Ground state of a quantum tree with five Dirichlet ends

The wires are AD, BE, AO, DO of length 1; AB, BC, DG of length 2; CF, EH, HI, HJ, CO, EO, HO of length 4. On each, the Hamiltonian is −d²/dx². At an end marked O, ψ = 0. At the vertices A to J, ψ is continuous and its outgoing slopes add up to zero. Bound the lowest level λ₁.

Bounds are rounded outwards (lower ones down, upper ones up), and the tabulated energies are rounded up. Gaps come from the printed bounds.

The total length is 38, and cutting CF, DG, HI or HJ would isolate a part from O, so rearrangement onto an interval with one free end gives λ₁ ≥ π²/5776 ≥ 0.00170.

The torsion function w solves −w″ = 1. Its vertex values, named after the vertices, obey Σ(own − neighbour's)/ℓ = Σℓ/2, summed over a vertex's wires, of lengths ℓ:

5A − B − 2D = 4
−A + 4B − C − 2E = 5
−2B + 4C − F = 20
−2A + 5D − G = 4
−4B + 6E − H = 18
−C + F = 8
−D + G = 2
−E + 4H − I − J = 32
−H + I = 8
−H + J = 8

So (A, B, C, D, E, F, G, H, I, J) = (1411, 4139, 4766, 1028, 4652, 6486, 1458, 7486, 9206, 9206)/215.

wire | ℓ | w, with x from the first end | maximum | ∫w | ∫w²
AB | 2 | 1411/215 + 1579x/215 − x²/2 | 19.25 at B | 26.48 | 377.5
AD | 1 | 1411/215 − 551x/430 − x²/2 | 6.563 at A | 5.76 | 33.4
BC | 2 | 4139/215 + 1057x/430 − x²/2 | 22.17 at C | 42.09 | 887.0
BE | 1 | 4139/215 + 1241x/430 − x²/2 | 21.64 at E | 20.53 | 421.9
CF | 4 | 4766/215 + 4x − x²/2 | 30.17 at F | 110.00 | 3047.9
DG | 2 | 1028/215 + 2x − x²/2 | 6.781 at G | 12.23 | 75.5
EH | 4 | 4652/215 + 2277x/430 − x²/2 | 34.82 at H | 118.24 | 3554.8
HI | 4 | 7486/215 + 4x − x²/2 | 42.82 at I | 160.61 | 6471.5
HJ | 4 | 7486/215 + 4x − x²/2 | 42.82 at J | 160.61 | 6471.5
AO | 1 | 1411/215 − 2607x/430 − x²/2 | 6.563 at A | 3.36 | 14.9
CO | 4 | 4766/215 − 1523x/430 − x²/2 | 22.17 at C | 49.67 | 782.0
DO | 1 | 1028/215 − 1841x/430 − x²/2 | 4.781 at D | 2.47 | 8.0
EO | 4 | 4652/215 − 733x/215 − x²/2 | 21.64 at E | 48.61 | 748.2
HO | 4 | 7486/215 − 2883x/430 − x²/2 | 34.82 at H | 74.97 | 1810.7

For a positive function, the least value of −w″/w is a lower bound (Barta), so λ₁ ≥ 1/max w ≥ 0.02335. As a trial state, w gives λ₁ ≤ ∫w/∫w² ≈ 835.6/24705, at most 0.03383.

A bound on λ₂ comes from the trace of the Green function. Between vertices it is the inverse R of the conductance matrix, and 430R has the lower triangle

A: 248
B: 132 528
C: 88 352 808
D: 124 66 44 277
E: 96 384 256 48 592
F: 88 352 808 44 256 2528
G: 124 66 44 277 48 44 1137
H: 48 192 128 24 296 128 24 1008
I: 48 192 128 24 296 128 24 1008 2728
J: 48 192 128 24 296 128 24 1008 1008 2728

Setting ψ = 0 at all vertices lowers no level, and reduces Σ1/λₙ by T = Σℓ(Rᵤᵤ + Rᵤᵥ + Rᵥᵥ)/3 = (1816 + 649 + 3376 + 1504 + 16576 + 3382 + 7584 + 18976 + 18976 + 248 + 3232 + 277 + 2368 + 4032)/1290 = 41498/645. It leaves the lowest levels π²/16 and π²/16. So 1/λ₁ ≤ T + 16/π², or λ₁ ≥ 0.01516, and 1/λ₂ ≤ T + 32/π² − 1/0.03383, or λ₂ ≥ 0.0263. That fails to clear 0.03383.

Grounding one more vertex (ψ = 0 there) gives a lowest level of at most λ₂. The new torsion function peaks at 1288/31 for A, 394/11 for B, 39.31 for C, 42.40 for D, 32 for E, 41.29 for F, 42.68 for G, 25.75 for H, 28.16 for I and 28.16 for J. With H grounded it has A = 103/21, B = 265/21, C = 1118/63, D = 83/21, E = 719/63, F = 1622/63, G = 125/21, I = 8, J = 8 and peaks at F, so Barta gives λ₂ ≥ 0.0388.

With more digits, the energy of w is 835.6271/24704.67 ≈ 0.0338247, and its variance is 38/24704.67 − 0.0338247² ≈ 0.0003941. Temple's bound is 0.0338247 − 0.0003941/(0.0388 − 0.0338247), which leaves nothing. Each further step solves −v″ = w and replaces w by v. The table gives its energy and variance, and Temple's bound both with λ₂ ≥ 0.0388 and with λ₂ ≥ 0.0606, which an exact count of levels proves.

step | upper | variance | lower, with 0.0388 | with 0.0606 | smaller gap/upper | time so far
1 | 0.03383 | 0.0003941 | no bound | 0.01910 | 44% | <1 ms
2 | 0.031534243 | 1.81442×10⁻⁵ | 0.02903 | 0.03090 | 2.0% | 2 ms
3 | 0.03115 | 3.97×10⁻⁶ | 0.03063 | 0.03101 | 0.45% | 4 ms
4 | 0.0310514 | 1.02×10⁻⁶ | 0.030919 | 0.031016 | 0.11% | 6 ms

With the bound on λ₂ at 1.95 times the last energy, this converges slowly. On a wire of length ℓ, a solution of energy k² is fixed by its end values, which allows an exact count. The number of levels below k² is Σ⌊kℓ/π⌋ plus the number of negative Gaussian pivots of the vertex matrix with diagonal Σ cot kℓ and off-diagonals −1/sin kℓ.

Here every kℓ is below π, so only the pivots count.

k | pivots, A to J | count
0.1761 | 14.0, 10.5, 4.27, 11.5, 4.22, 0.537, 1.97, 4.05, 0.588, 0.00031 | 0
0.1762 | 14.0, 10.5, 4.27, 11.5, 4.22, 0.537, 1.97, 4.05, 0.587, −0.0016 | 1

The count alone gives 0.031011 ≤ λ₁ ≤ 0.031047. The iteration's best lower bound is sharper, so in all 0.031016 ≤ λ₁ ≤ 0.031047.